Ising triangular-lattice fragment of four spins with a mode that reaches three spins

With Pauli matrices X, Y, Z, and no cut-off on the quanta, whose energy is the unit,
H = h + a†a + gV(a + a†), g = 0.3,
h = 0.25(Z₁ + Z₂ + Z₃ + Z₄) − 0.25(Z₁Z₂ + Z₁Z₃ + Z₂Z₃ + Z₂Z₄ + Z₃Z₄),
V = X₁ + X₂ + X₄.
Enclose the lowest energy E.

Bounds, which may include a small safety margin, are rounded outwards (lower ones down, upper ones up). Gaps come from the printed numbers.

h has the lowest level −2.250. With |A|² = A†A, dropping |a + gV|² leaves h − 0.09V² ≥ −2.562, where
V² = 3 + 2(X₁X₂ + X₁X₄ + X₂X₄).
The bound ignores the commutators
C = [h, V] = 0.5i(Y₁ + Y₂ + Y₄) − 0.5i(Y₁Z₂ + Z₁Y₂ + Y₁Z₃ + Y₂Z₃ + Y₂Z₄ + Z₂Y₄ + Z₃Y₄),
D = [V, C] = −Z₁ − Z₂ − Z₄ − 2(Y₁Y₂ − Z₁Z₂ + Y₂Y₄ − Z₂Z₄) + Z₁Z₃ + Z₂Z₃ + Z₃Z₄,
C†C = 2.5 − 0.5(Z₁ + Z₄) − Z₂ − 1.5Z₃ + 0.5(X₁X₂ + Z₁Z₃ + Z₁Z₄ + X₂X₄ + Z₃Z₄) + Y₁Y₂ + Z₂Z₃ + Y₂Y₄ + 1.5Y₁Y₄ − Y₁Y₂Z₃ − Y₁Z₂Y₄ − Y₁Z₃Y₄ − Y₂Z₃Y₄ − 0.5(Y₁Y₂Z₄ + Z₁Y₂Y₄) + 0.5(Y₁Y₂Z₃Z₄ + Z₁Y₂Z₃Y₄) + Y₁Z₂Z₃Y₄.

Eigenstates have ⟨[H, Va]⟩ = ⟨(C − V)a − gV²⟩ = 0. Adding cg times this and its adjoint turns the square into |a + g(1 − c)V − gcC|², and leaves h − g²[(1 + c²)V² − c(1 − c)D + c²C†C]. Its lowest level, a lower bound on E for any c, is at least −2.466 at c = 0.15, −2.453 at 0.2, −2.449 at 0.25, −2.456 at 0.3 and −2.497 at 0.4 (near the best of eleven values tried, 10 ms in all). For c = 0.25 the operator is
h − 0.095625V² + 0.016875D − 0.005625C†C = −0.3009375 + 0.2359375(Z₁ + Z₄) + 0.23875Z₂ + 0.2584375Z₃ − 0.1940625(X₁X₂ + X₂X₄) − 0.039375(Y₁Y₂ + Y₂Y₄) − 0.21625(Z₁Z₂ + Z₂Z₄) − 0.2359375(Z₁Z₃ + Z₃Z₄) − 0.19125X₁X₄ − 0.0084375Y₁Y₄ − 0.0028125Z₁Z₄ − 0.23875Z₂Z₃ + 0.005625(Y₁Y₂Z₃ + Y₁Z₂Y₄ + Y₁Z₃Y₄ + Y₂Z₃Y₄) + 0.0028125(Y₁Y₂Z₄ + Z₁Y₂Y₄) − 0.0028125(Y₁Y₂Z₃Z₄ + Z₁Y₂Z₃Y₄) − 0.005625Y₁Z₂Z₃Y₄.

The adiabatic bound works with the coordinate q = (a + a†)/2 instead. The zero-point energy of an oscillator of frequency κ gives a†a ≥ (1 − κ²)q² − (1 − κ)/2, and what is left can be minimized at each q. The lowest level of h + 0.6qV is concave in q, so it lies above its chords, and its slope is at most 1.8 in size. At q = 0, ±0.2, …, ±1.2 it is at least −2.251, −2.277, −2.355, −2.481, −2.652, −2.861, −3.101. With κ = 0.6 the worst piece is −2.199 − 0.39q + 0.64q² − 0.2, at q ≈ 0.305, so E ≥ −2.459. A finer and wider grid gives −2.453 at κ = 0.6, and a coherent state at q = 0 gives E ≤ −2.249.

Ritz gives −2.353 with 1 quantum, −2.3716 with 2 and −2.375717 with 4. From below, E ≥ x if every 16×16 pivot Fₙ = h + n − x − (n + 1)g²VFₙ₊₁⁻¹V is positive, where a completed square shows Fₙ ≥ n/2 for large n. With that and Ritz at 16 quanta, E is in [−2.3757976, −2.3757975] (40 ms). Relative to the shift from h's level (≈ 0.126) the gaps are 148% (square), 58% (commutator) and 61% (adiabatic).

uncertified means | h | V² | D | C†C
lowest level at c = 0 | −2.20 | 3.98 | 10.37 | 7.02
at c = 0.25 | −2.21 | 3.93 | 10.33 | 7.08
Ritz state, with ⟨a†a⟩ ≈ 0.083 | −2.14 | 3.66 | 9.55 | 8.10

As g varies, with the lower bounds on the left:
g | square | commutator (c) | adiabatic (κ) | E | coherent state
0.075 | −2.268 | −2.261 (0.25) | −2.264 (0.98) | [−2.257, −2.256] | −2.249
0.15 | −2.320 | −2.294 (0.25) | −2.301 (0.9) | [−2.277, −2.276] | −2.249
0.225 | −2.415 | −2.353 (0.25) | −2.353 (0.8) | [−2.314, −2.313] | −2.249
0.3 | −2.562 | −2.449 (0.25) | −2.453 (0.6) | [−2.376, −2.375] | −2.249
0.45 | −3.095 | −2.858 (0.25) | −2.967 (0.2) | [−2.687, −2.686] | −2.513
0.6 | −4.110 | −3.871 (0.15) | −4.189 (0.1) | [−3.736, −3.735] | −3.707